The spectral gap from a supersymmetric partner

(a) On the line let W = 3x³/2 + x/2 + 3/2 and H₋ = −d²/dx² + W² − W′. Its gap Δ is the slowest relaxation rate of the diffusion dX = −2W(X)dt + √2·dB. Bound Δ.
(b) As in (a), with W = 3x³ + x/2 + 3/2.

Bounds are rounded outwards (lower ones down, upper ones up). Percentages come from the rounded numbers as printed.

(a) With Q = d/dx + W, H₋ = Q†Q annihilates the normalizable exp(−∫W). QQ† has the same spectrum without that zero, so Δ is the lowest level of H = QQ† = −d²/dx² + V, with V = W² + W′. Here V = 9x⁶/4 + 3x⁴/2 + 9x³/2 + 19x²/4 + 3x/2 + 11/4.

As H = H₋ + 2W′ and
  2W′ − 1 = 9x² ≥ 0
the Bakry–Émery bound is Δ ≥ 1.

For real w(x), integrating ‖ψ′ + wψ‖² by parts gives H = A†A + U, with A = d/dx + w and U = V + w′ − w². As A†A ≥ 0, Δ ≥ inf U, and a number lies under U if the difference can be written with no negative term.

With w = ax, U = 9x⁶/4 + 3x⁴/2 + 9x³/2 + (19/4 − a²)x² + 3x/2 + a + 11/4, and inf U is largest near a = 1.25. For w = x,
  w′ = 1 and w² = x²
  U = 9x⁶/4 + 3x⁴/2 + 9x³/2 + 15x²/4 + 3x/2 + 15/4
  U − 7/2 = (x + 1/2)²[(9/4)x²(x − 1/2)² + (15/16)(x + 1)² + 27x²/16] + (9/64)(x + 1/3)² ≥ 0
so Δ ≥ 7/2 = 3.5.

No orthogonality is needed for an upper bound on the partner. Take ψ = φ = e^(−4(x + 1/4)²/3), so that ψ′/φ = −8x/3 − 2/3. Averaging over the normalized φ², x is Gaussian with mean −1/4 and variance 3/16, so ⟨x⟩ = −1/4, ⟨x²⟩ = 1/4, ⟨x³⟩ = −5/32, ⟨x⁴⟩ = 23/128 and ⟨x⁶⟩ = 107/512. Then
  kinetic = ⟨64x²/9 + 32x/9 + 4/9⟩ = 16/9 − 8/9 + 4/9 = 4/3
  potential = ⟨9x⁶/4 + 3x⁴/2 + 9x³/2 + 19x²/4 + 3x/2 + 11/4⟩ = 963/2048 + 69/256 − 45/64 + 19/16 − 3/8 + 11/4 = 7371/2048
and Δ ≤ 4/3 + 7371/2048 = 30305/6144 < 4.94.

So 3.50 ≤ Δ ≤ 4.94, a gap of 30% of Δ itself. Numerically (uncertified) Δ ≈ 4.855. On the same scale the lower bounds 1.00 and 3.50 miss it by 79% and 28%, and the upper by 1.8%.

(b) Here V = 9x⁶ + 3x⁴ + 9x³ + 37x²/4 + 3x/2 + 11/4.

As H = H₋ + 2W′ and
  2W′ − 1 = 18x² ≥ 0
the Bakry–Émery bound is Δ ≥ 1.

With w = ax, U = 9x⁶ + 3x⁴ + 9x³ + (37/4 − a²)x² + 3x/2 + a + 11/4, and inf U is largest near a = 2.04. For w = 2x,
  w′ = 2 and w² = 4x²
  U = 9x⁶ + 3x⁴ + 9x³ + 21x²/4 + 3x/2 + 19/4
  U − 143/32 = 9x⁶ + 3x⁴ + 9x³ + 21x²/4 + 3x/2 + 9/32 = 2(x + 3/8)² + 9x²(x² − 1/3)² + 9x²(x + 1/2)² ≥ 0
so Δ ≥ 143/32 > 4.468.

With w = bx + a, U = 9x⁶ + 3x⁴ + 9x³ + (37/4 − b²)x² + (3/2 − 2ab)x − a² + b + 11/4, and inf U is largest near a = 0.477 and b = 2.94. For w = 3x + 1/2,
  w′ = 3 and w² = 9x² + 3x + 1/4
  U = 9x⁶ + 3x⁴ + 9x³ + x²/4 − 3x/2 + 11/2
  U − 26/5 = 9x⁶ + 3x⁴ + 9x³ + x²/4 − 3x/2 + 3/10 = (x + 2/3)²[9(x² − 2x/3 + 1/8)² + (35/4)(x − 5/21)² + 1/448] + (1/2)(x + 1/6)² + 7/3240 ≥ 0
so Δ ≥ 26/5 = 5.2.

With w = sx³ + kx² + bx + a, U = (9 − s²)x⁶ − 2ksx⁵ + (−2bs − k² + 3)x⁴ + (−2as − 2bk + 9)x³ + (−2ak − b² + 3s + 37/4)x² + (−2ab + 2k + 3/2)x − a² + b + 11/4, and inf U is largest near a = 0.522, b = 3.27, k = 0.876 and s = 1.47. For w = 3x³/2 + 9x²/10 + 97x/30 + 1/2,
  w′ = 9x²/2 + 9x/5 + 97/30 and w² = 9x⁶/4 + 27x⁵/10 + 1051x⁴/100 + 183x³/25 + 10219x²/900 + 97x/30 + 1/4
  U = 27x⁶/4 − 27x⁵/10 − 751x⁴/100 + 42x³/25 + 539x²/225 + x/15 + 86/15
  U − 57/10 = (1/30)(x + 1)² + (27/4)x²(x² − x/5 − 7/12)² + (19/200)x²(x + 21/38)² + 9941x²/273600 ≥ 0
so Δ ≥ 57/10 = 5.7.

Take ψ = φ = e^(−2(x + 1/6)²), so that ψ′/φ = −4x − 2/3. Averaging over the normalized φ², x is Gaussian with mean −1/6 and variance 1/8, so ⟨x⟩ = −1/6, ⟨x²⟩ = 11/72, ⟨x³⟩ = −29/432, ⟨x⁴⟩ = 355/5184 and ⟨x⁶⟩ = 18773/373248. Then
  kinetic = ⟨16x² + 16x/3 + 4/9⟩ = 22/9 − 8/9 + 4/9 = 2
  potential = ⟨9x⁶ + 3x⁴ + 9x³ + 37x²/4 + 3x/2 + 11/4⟩ = 18773/41472 + 355/1728 − 29/48 + 407/288 − 1/4 + 11/4 = 164525/41472
and Δ ≤ 2 + 164525/41472 < 5.968.

So 5.700 ≤ Δ ≤ 5.968, a gap of 4.5% of Δ itself. Numerically (uncertified) Δ ≈ 5.9031. On the same scale the lower bounds 1.000, 4.468, 5.200 and 5.700 miss it by 83%, 24%, 12% and 3.4%, and the upper by 1.1%.